Lower bounds from spin-reflection positivity for 1,3,5-trivinylbenzene in the Pariser–Parr–Pople model

The molecule is C₁₂H₁₂, with the SMILES C=Cc1cc(C=C)cc(C=C)c1. Its 12 carbons, numbered in that order, have one π orbital each, and the 12 bonds are 1–2–…–7, 8–9–10–11, 3–12, 5–8 and 9–12. The Hamiltonian is H = −Σ tᵢⱼhᵢⱼ + U Σ nᵢ↑nᵢ↓ + Σ Vᵢⱼ(nᵢ − 1)(nⱼ − 1), where hᵢⱼ = Σσ (c†ᵢσ cⱼσ + h.c.) hops along a bond. The hopping tᵢⱼ is 2.6 eV on 1–2, 6–7 and 10–11, 2.2 eV on 2–3, 5–6 and 9–10, and 2.4 eV on the other bonds, with U = 11.26 eV. The geometry is idealized as flat, with bonds of 1.4 Å, regular rings, radial bonds from the rings and 120° angles in the chains; 1–2–3–4, 8–5–6–7 and 12–9–10–11 are trans. The last sum has each pair of atoms once. At r Å apart, Vᵢⱼ is Ohno's form U/√(1 + (Ur/14.4)²) rounded to 0.01 eV, which at the shortest distances gives 7.59 eV at 1.40 Å, 5.25 eV at 2.425 Å and 4.68 eV at 2.80 Å.

E(M) is the lowest energy of this finite lattice model with 12 π electrons and Sᶻ = M, that is, with total spin at least M. We certify these energies and the spin gap.

Bounds are rounded outwards (lower ones down, upper ones up), unless marked ≈. Differences and percentages come from the printed numbers, and errors marked < are rounded up.

Atoms 1, 3, 5, 7, 9 and 11 form one sublattice, against six in the other, and we start from half the difference, M = 0. Exchange particles and holes for the down spins, with a sign on one sublattice. A state becomes a 924×924 matrix W, indexed by the occupations a of six up electrons and b of six down holes. H acts as L(W) = TW + WT + D∘W, where T is the spinless hopping, ∘ multiplies entries, and D(a, b) = ½Σᵢⱼ Vᵢⱼ(aᵢ − bᵢ)(aⱼ − bⱼ) with Vᵢᵢ = 11.26 eV. Moving one electron from atom 1 to 2 costs D = 11.26 − 7.59 = 3.67 eV. The matrix V has no eigenvalue below 1.68 eV, so the cross term −a·Vb is minus a Gram matrix.

Replacing a Hermitian W by |W| can't raise that term and changes no other, so some lowest state has W₀ ⪰ 0 (Lieb). If W ≻ 0 and L(W) ⪰ eW, then E(0) tr(W₀W) = tr(W₀L(W)) ≥ e tr(W₀W). This matrix form of Barta's bound needs only 924×924 factorizations for 853,776 amplitudes. The Hückel levels are ±5.416, ±3.836 (twice), ±2.304 and ±1.627 (twice) eV. W = 1 has L(W) = 2T, so the lowest six give e ≈ 2×(−18.646) = −37.292 eV. The best determinant found gives −25.27208 eV and a converged Lanczos vector −27.03295 eV. Errors below are measured from the latter, as shares of the correlation energy between the two, 1.76087 eV.

The matrix exp(−βT) is a projected spin-density-wave state, and multiplying its entries by exp(−gD), a Jastrow factor, keeps it positive (β and g are in 1/eV). With tr W² = 1 and δ = 10⁻⁷ added to the diagonal, the largest e and the Rayleigh quotient bracket E(0) (a dash is below −100):

β | g = 0 | g = 0.02 | g = 0.05 | g = 0.07 | g = 0.1
0.3 | [−35.6, −23.6] | [−29.5, −23.2] | [−28.8, −22.5] | [−29.1, −21.9] | [−29.7, −20.9]
0.5 | [–, −25.5] | [−73, −25.8] | [−30.1, −25.9] | [−27.84, −25.7] | [−28.6, −25.2]
0.7 | [–, −25.6] | [–, −26.22] | [−47, −26.68] | [−30.0, −26.75] | [−28.7, −26.56]
1.5 | [–, −25.1] | [–, −25.9] | [−76, −26.63] | [−58, −26.87] | [−46, −26.91]
3 | [–, −25.1] | [–, −25.8] | [–, −26.61] | [–, −26.85] | [–, −26.90]
10 | [–, −25.1] | [–, −25.8] | [–, −26.60] | [–, −26.85] | [–, −26.90]

The best lower bound here, at β = 0.5 and g = 0.07, errs by 46%, and the best upper bound, at β = 1.5 and g = 0.1, by 7.0%. The latter state's own lower bound is worse than that of W = 1. Lanczos vectors grown from W = 1 needn't be positive, so δ is tuned for their lower bounds.

steps | least eigenvalue of W | δ | E(0) ≥ | error | E(0) ≤ | error
4 | −0.05 | 0.1 | −31.99 | 282% | −20.207 | 388%
8 | −0.01 | 0.1 | −28.40 | 78% | −26.382 | 37%
12 | −0.002 | 0.03 | −29.43 | 136% | −27.0229 | 0.57%
16 | −10⁻⁴ | 0.003 | −28.37 | 76% | −27.03279 | 0.0091%
24 | −3×10⁻⁶ | 3×10⁻⁵ | −27.073 | 2.3% | −27.03295 | <0.0006%

After 70 Lanczos steps, W's eigenvalues begin 0.932, 0.168, 0.157, 0.157 and 0.105, and 45 of the 924 are below 10⁻⁷. With δ = 10⁻⁹ it proves −27.03296 ≤ E(0) ≤ −27.03295 eV, in 9.1 s. Other sectors go the same way.

M | size of W | free electrons | E(M) ≥ | E(M) ≤ | E(M) − E(M − 1)
0 | 924 | −37.292 | −27.0330 | −27.0329 | –
1 | 792 | −34.038 | −24.3758 | −24.3757 | [2.6571, 2.6573]
2 | 495 | −30.784 | −21.4604 | −21.4603 | [2.9153, 2.9155]
3 | 220 | −26.176 | −18.2411 | −18.2410 | [3.2192, 3.2194]
4 | 66 | −18.504 | −12.8591 | −12.8590 | [5.3819, 5.3821]
5 | 12 | −10.832 | −7.1422 | −7.1421 | [5.7168, 5.7170]
6 | 1 | 0.000 | 0.0000 | 0.0000 | [7.1421, 7.1422]

So the ground state is a singlet, and the lowest state of higher spin is 2.6571 to 2.6573 eV above it, against 3.254 eV for free electrons.